Energy bounds for the spin-½ Heisenberg chain with bonds from the substitution A → AB, B → AAAA

An infinite chain has spins Sₙ of length ½ (ħ = 1). A bond of type A adds 0.5 Sₙ·Sₙ₊₁ to H, and one of type B adds Sₙ·Sₙ₊₁. The letters are those of the infinite word that A → AB, B → AAAA generates. Bound the ground-state energy per site, e.

Bounds are rounded outwards (lower ones down, upper ones up). Gaps come from the printed bounds.

The word begins ABAAAAABABABABABAAAAABAA. The letter counts transform by [[1, 4], [1, 0]], with leading eigenvalue (1 + √17)/2, so A and B have frequencies (7 − √17)/4 and (−3 + √17)/4. Counting longer words in the substituted ones gives theirs likewise. Share each term equally among the windows of three spins that hold it. H is the sum of the windows' operators, so e is at least the mean of their lowest levels.

bonds | frequency | operator | lowest level
AA | (5 − √17)/2 | 0.25 S₁·S₂ + 0.25 S₂·S₃ | −0.25
AB | (−3 + √17)/4 | 0.25 S₁·S₂ + 0.5 S₂·S₃ | −(3 + 2√3)/16 ≈ −0.4040
BA | (−3 + √17)/4 | 0.5 S₁·S₂ + 0.25 S₂·S₃ | −(3 + 2√3)/16 ≈ −0.4040

So e ≥ −0.3365.

On five spins equal shares give −0.3272. Shares may depend on the word, if they still add up along the chain. These optimized and rounded ones do better:

bonds | frequency | operator | lowest level
AAAA | (5 − √17)/4 | 0.08 S₁·S₂ + 0.16 S₂·S₃ + 0.18 S₃·S₄ + 0.08 S₄·S₅ | −0.23408
AAAB | (5 − √17)/8 | 0.08 S₁·S₂ + 0.16 S₂·S₃ + 0.1 S₃·S₄ + 0.08 S₄·S₅ | −0.20172
AABA | (5 − √17)/8 | 0.08 S₁·S₂ + 0.2 S₂·S₃ + 0.42 S₃·S₄ + 0.12 S₄·S₅ | −0.40501
ABAA | (5 − √17)/8 | 0.12 S₁·S₂ + 0.42 S₂·S₃ + 0.2 S₃·S₄ + 0.08 S₄·S₅ | −0.40501
ABAB | (−11 + 3√17)/8 | 0.12 S₁·S₂ + 0.42 S₂·S₃ + 0.12 S₃·S₄ + 0.08 S₄·S₅ | −0.38973
BAAA | (5 − √17)/8 | 0.08 S₁·S₂ + 0.1 S₂·S₃ + 0.18 S₃·S₄ + 0.08 S₄·S₅ | −0.21406
BABA | (−11 + 3√17)/8 | 0.08 S₁·S₂ + 0.14 S₂·S₃ + 0.42 S₃·S₄ + 0.12 S₄·S₅ | −0.39267

So e ≥ −0.3196.

From above, cut the chain into blocks in symmetrized ground states, so that cut bonds average to zero. For example, open blocks have ground energies −0.375 for A, −0.750 for B, −0.808 for AAA, −1.161 for AAB, −1.000 for ABA and −1.526 for BAB. Optimized cuts give e ≤ −0.292 for blocks of up to 2 spins, −0.302 for 4, −0.3060 for 6, −0.3075 for 8, −0.30859 for 10, −0.3093 for 12 and −0.3098 for 14. With up to six, the main blocks are BAAAA (33% of the spins), AAAAB (33%) and BABAB (26%). After 7 substitutions A and B become blocks of 622 and 984 spins that tile the chain with the frequencies of A and B. On them, matrix-product states of bond dimension 16 have energies of at most −195.94 and −301.69, so the mean energy over the mean length gives e ≤ −0.3118.

In the optimized lower bounds below, each window may pass to the next any operator on their common spins, which can beat the shares printed above. A gap is the distance to −0.3118, as a fraction of |e| ≈ 0.3118.

spins | words | equal shares | gap | optimized | gap | time
3 | 3 | −0.3365 | 7.9% | −0.3365 | 7.9% | 0.1 s
4 | 5 | −0.355 | 14% | −0.335 | 7.4% | 0.2 s
5 | 7 | −0.3272 | 4.9% | −0.3193 | 2.4% | 0.5 s
6 | 10 | −0.333 | 6.8% | −0.3181 | 2.0% | 1 s
7 | 12 | −0.323 | 3.6% | −0.3144 | 0.83% | 2 s
8 | 14 | −0.325 | 4.2% | −0.3142 | 0.77% | 11 s

Hence −0.3142 ≤ e ≤ −0.3118. The lower bound comes from the optimized windows of eight spins in this table, by a separate certificate that is not printed.